A bulk donor with Weyl spin–orbit coupling, in a Zeeman field

In effective atomic units, H = ½p² + 0.6σ·p − ½σ_z − 1/r, with Pauli matrices σ. Enclose E, the lowest level with J_z = L_z + σ_z/2 = −1/2, in the 3D continuum.

Bounds are rounded outwards (lower ones down, upper ones up). Gaps and percentages come from the printed numbers.

Without the attraction, H₀ has the lowest band ½p² − √((0.6p_x)² + (0.6p_y)² + (0.6p_z − 0.5)²). At its minimum the spin lies along the field, and the energy is E₀ = −0.6²/2 − 0.5 = −0.68.

Absorbing the coupling into a matrix gauge field costs at most (0.36 + 0.36 + 0.36)/2, so the diamagnetic inequality gives E ≥ −0.5 − 0.54 − 0.5 = −1.54. Giving 0.31p² to the attraction puts its lowest level in this sector, n = 1, at −0.5/0.62. Then the band of H₀ − 0.31p² starts at −0.6²/0.76 − 0.5 = −37/38. Together, E ≥ −1.7802. From above, the trial function e^(−λr) with nℓ, m, spin = 1s, 0, ↓ has ⟨H⟩ = 0.5λ² − λ + 0.5, and λ = 1 gives E ≤ 0.

To prove E ≥ ε, show that H − ε has no negative eigenvalue. For a share t of the kinetic energy, write H − ε = [t(p² + λ²)/2 − 1/r] + W. The bracket is diagonal in the Sturmians, which are Coulomb functions with the common exponent λ and ⟨1/r⟩ = 1, here times i^ℓ. Its entries are tλn − 1, with n = radial nodes + ℓ + 1, so only the first few are negative. If W ≥ 0, then W ≥ WP(PWP)⁻¹PW for any projector P (Aronszajn), and with P on a few Sturmians that leaves a finite matrix. For one function φ, with w = ⟨s, Wφ⟩ on each Sturmian s, the determinant changes sign, so that one negative eigenvalue is lifted, if ⟨φ, Wφ⟩ + Σw²/(tλn − 1) < 0. Sturmians left out of a table have w = 0.

Take t = 0.47, λ = 1.3 and ε = −1.25. Then the band of H₀ − 0.235p² starts at −0.6²/1.06 − 0.5 = −89/106. That is at least ε + tλ²/2 = −0.85285, so W ≥ 0. For the single Sturmian φ with nℓ, m, spin = 1s, 0, ↓,
  Wφ = [0.689/r + 0.405 + 0.6σ·p − ½σ_z]φ.
The table has each operator's element between s and φ at λ = 1. By scaling, w is their sum with the weights 0.405/1.3 ≈ 0.31154, 0.6 and −0.5/1.3 ≈ −0.38462, plus 0.689 for s = φ.
s (nℓ, m, spin) | overlap | σ·p | σ_z | w | tλn − 1 | w²/(tλn − 1)
1s, 0, ↓ | 1 | 0 | −1 | 1.3852 | −0.389 | −4.9326
2s, 0, ↓ | −√2/2 | 0 | √2/2 | −0.49226 | 0.222 | 1.0915
2p, 0, ↓ | 0 | −√2/2 | 0 | −0.42426 | 0.222 | 0.81080
2p, −1, ↑ | 0 | 1 | 0 | 0.60000 | 0.222 | 1.6216
The last column and ⟨φ, Wφ⟩ = 1.3852 add up to −0.024 < 0. That lifts the bracket's only negative entry, so E ≥ −1.25.

Now P takes all Sturmians with n ≤ N. The upper bound is Rayleigh–Ritz's in the same shells, with its own λ, and both are checked in interval arithmetic.
N | functions | λ | t | lower | upper | gap/binding | seconds, given λ
1 | 1 | 1.3 | 0.47 | −1.25 | 0.00 | 5.6 | 0.009
2 | 4 | 1.1 | 0.39 | −1.04 | −0.79 | 1.1 | 0.009
3 | 9 | 1.1 | 0.31 | −0.949 | −0.880 | 0.31 | 0.009
5 | 25 | 1.1 | 0.266 | −0.9070 | −0.9039 | 0.014 | 0.01
7 | 49 | 1.1 | 0.26 | −0.905219 | −0.905124 | 4.2e-4 | 0.01
10 | 100 | 1.1 | 0.26 | −0.90516897 | −0.90516852 | 2.0e-6 | 0.02
14 | 196 | 1.1 | 0.26 | −0.90516874872 | −0.90516874839 | 1.5e-9 | 0.04
The binding energy obeys 0.22516874839 ≤ E₀ − E ≤ 0.22516874872, and relative gaps use its lower end. The earlier lower bounds fall short of the best upper one by 282% (diamagnetic inequality), 389% (shared kinetic energy) and 153% (one-function projection).

Perturbation theory from −1/2 adds 0.5 at first order, and −0.54 (ℓ = 1) at second order. Its total, −0.540, is above the best upper bound by 162% of the binding energy.

Keeping only the lowest angular momenta, at N = 7 and the same λ, with t searched afresh:
max ℓ | its weight in ψ at N = 14 (uncertified) | lower | upper
0 | 0.1372 | −1.21 | 0.00
1 | 0.5603 | −1.03 | −0.806
2 | 0.2402 | −0.940 | −0.887
3 | 0.0527 | −0.9111 | −0.9022
4 | 0.0084 | −0.90582 | −0.90472

The best Ritz function's moments (uncertified), with the first trial's in brackets, are ⟨1/r⟩ ≈ 0.550 (1.00), ⟨r⟩ ≈ 2.63 (1.50), ⟨σ·p⟩ ≈ −0.915 (0) and ⟨σ_z⟩ ≈ 0.711 (−1.00).

Varying the Zeeman field:
Zeeman field | E₀ | binding at least | at most
0 | −0.18 | 0.71343 | 0.71345
0.25 | −0.43 | 0.37460 | 0.37461
0.5 | −0.68 | 0.22516 | 0.22517
1 | −1.18 | 0.16563 | 0.16565
2 | −2.18 | 0.14389 | 0.14390

The sector's lowest level of H + gσ_z is concave in g, and its slope is the mean ⟨σ_z⟩. So the chords between lower bounds at ±g and E ≤ −0.90516874839 enclose that mean.
g | lower at g | lower at −g | mean ≥ | ≤
0.1 | −0.84353696871 | −0.98244857171 | 0.61 | 0.78
0.01 | −0.89813847025 | −0.91235118790 | 0.703 | 0.719
0.002 | −0.90375020647 | −0.90659337562 | 0.7092 | 0.7124